Slowest relaxation of a stirred mixture of 4 species

N particles react by
2A ⇌ 2B, k = 18 forward, 2 back
A + B ⇌ 2D, k = 2 forward, 6 back
2B ⇌ 2C, k = 8 forward, 18 back
B + D ⇌ C + D, k = 2 forward, 3 back
at rates k·nn′/N, or k·n(n − 1)/N for like reactants. Bound the master equation's least nonzero decay rate Δ, over all compositions, as N → ∞.

All bounds are rounded outwards (lower ones down, upper ones up). The percentage width comes from the printed bounds.

Write dp/dt = −Hp/N. Detailed balance holds at A:B:C:D = 1:3:2:1, so H is similar to a sum of positive terms hᵢⱼ, one for each pair of particles. Two particles: H = [[36,−4,0], [−36,20,−36], [0,−16,36]] on AA,BB,CC; H = [[2,−12], [−2,12]] on AB,DD; H = [[2,−3], [−2,3]] on BD,CD; and H = 0 on any other pair. So a pair term has norm 56.

Upper bounds. The fractions obey a′ = −36a² − 2ab + 4b² + 6d², b′ = 36a² − 2ab − 20b² − 2bd + 36c² + 3cd + 6d², c′ = 16b² + 2bd − 36c² − 3cd, d′ = 4ab − 12d². Near an equilibrium, linear observables are eigenfunctions up to an error of order 1/√N, so each nonzero eigenvalue x of the linearized dynamics is at least Δ. Its matrix is minus the Jacobian. For example, by composition A:B:C:D,
1:3:2:1 has [[78,−22,0,−12], [−66,124,−147,−12], [0,−98,147,0], [−12,−4,0,24]]/7, x(49x³ − 2611x² + 31692x − 84672) = 0, so Δ ≤ 3.748.

Lower bounds. H² sums products of pair terms that coincide (≥ 0), share one particle (T) or are disjoint (R ≥ 0). If T + tR ≥ κH for n particles and some fixed t, averaging over the n-subsets of N particles gives T + tR(n − 3)/(N − 3) ≥ κH(N − 2)/(n − 2). For large N the left side is at most H², so Δ ≥ κ/(n − 2). For n = 3, κ is the least generalized eigenvalue away from the zero mode. On the classes of connected states on which H acts:
AAA,ABB,ABC,ACC,BDD,CDD: H = [[108,−4,0,0,0,0], [−108,24,0,−36,−12,0], [0,0,2,0,0,−12], [0,−16,0,36,0,0], [0,−4,0,0,16,−6], [0,0,−2,0,−4,18]], T = [[7776,−304,0,0,48,0], [−8208,456,0,−144,−312,72], [0,0,0,0,48,−72], [0,−64,0,0,192,0], [432,−104,12,144,140,−174], [0,16,−12,0,−116,174]], κ⁵ − 79κ⁴ + 314κ³ + 13072κ² − 27648κ − 331776 = 0, κ = −10.26
AAB,ADD,BBB,BCC: H = [[40,−12,−12,0], [−4,12,0,0], [−36,0,60,−36], [0,0,−48,36]], T = [[584,−456,−528,288], [−152,24,48,0], [−1584,432,2400,−1440], [1152,0,−1920,1152]], κ³ − 42κ² − 64κ + 4608 = 0, κ = −10.04
AAC,BBC,CCC: H = [[36,−4,0], [−36,20,−108], [0,−16,108]], T = [[0,0,0], [0,1152,−7776], [0,−1152,7776]], κ(κ − 72) = 0, κ = 0
AAD,BBD,BCD,CCD: H = [[36,−4,0,0], [−36,24,−3,−36], [0,−4,5,−6], [0,−16,−2,42]], T = [[0,−16,12,0], [−144,168,0,−342], [144,0,24,−108], [0,−152,−36,450]], 11κ³ − 157κ² + 272κ + 1200 = 0, κ = −1.941
ABD,ACD,DDD: H = [[4,−3,−36], [−2,3,0], [−2,0,36]], T = [[56,−6,−936], [−4,0,72], [−52,6,864]], κ² − 24κ − 4 = 0, κ = 12 − 2√37
That proves nothing.
For n = 4, t = 1, κ is the least generalized eigenvalue away from the zero mode. On the classes of connected states on which H acts:
the 12 states connected to AAAA: κ = −13.58
the 10 states connected to AAAB: κ = −9.098
AAAD,ABBD,ABCD,ACCD,BDDD,CDDD: H = [[108,−4,0,0,0,0], [−108,28,−3,−36,−36,0], [0,−4,7,−6,0,−36], [0,−16,−2,42,0,0], [0,−4,0,0,42,−9], [0,0,−2,0,−6,45]], T + R = [[7776,−320,12,0,144,0], [−8640,752,−18,−486,−2016,432], [432,−24,92,−120,360,−1368], [0,−216,−40,450,576,72], [432,−224,30,144,1428,−738], [0,32,−76,12,−492,1602]], κ = 3.022
AABD,AACD,ADDD,BBBD,BBCD,BCCD,CCCD: H = [[42,−3,−36,−12,0,0,0], [−2,39,0,0,−4,0,0], [−4,0,36,0,0,0,0], [−36,0,0,66,−3,−36,0], [0,−36,0,−6,27,−6,−108], [0,0,0,−48,−4,44,−9], [0,0,0,0,−16,−2,117]], T + R = [[840,−228,−2304,−624,48,288,0], [−152,216,72,48,−40,24,0], [−256,12,936,48,0,0,0], [−1872,216,1296,3144,−120,−1926,648], [288,−360,0,−240,1488,36,−9450], [1152,144,0,−2568,24,1794,−972], [0,0,0,192,−1400,−216,9774]], κ = −3.116
That proves nothing.

Lower bounds on Δ as n grows. Knabe's version uses only the n-particle gap ε and the pair term's norm, and the other columns are κ/(n − 2):
n | largest matrix | gap ε of H ≥ | Knabe (ε − 56)/(n − 2) | t = 0 | t = 1 | t = 100 | seconds
3 | 6 | 0.9714 | none | fails (≈ −10) | fails (≈ −10) | fails (≈ −10) | 0.02
4 | 12 | 0.3782 | none | fails (≈ −9.3) | fails (≈ −6.8) | fails (≈ −5.7) | 0.02
5 | 18 | 1.159 | none | fails (≈ −6.0) | fails (≈ −4.6) | 0.893 | 0.03
7 | 36 | 3.91 | none | fails (≈ −3.9) | fails (≈ −2.3) | 2.14 | 0.04
10 | 82 | 10.83 | none | fails (≈ −2.5) | fails (≈ −0.56) | 3.09 | 0.08
15 | 224 | 28.98 | none | fails (≈ −1.4) | 1.09 | 3.62 | 0.6

So 3.62 ≤ Δ ≤ 3.748, a width of 3.4% of the upper bound. A worst state (uncertified) at n = 15, t = 100 has mean composition 14:41:28:17%, against 14:43:29:14% for the best equilibrium above.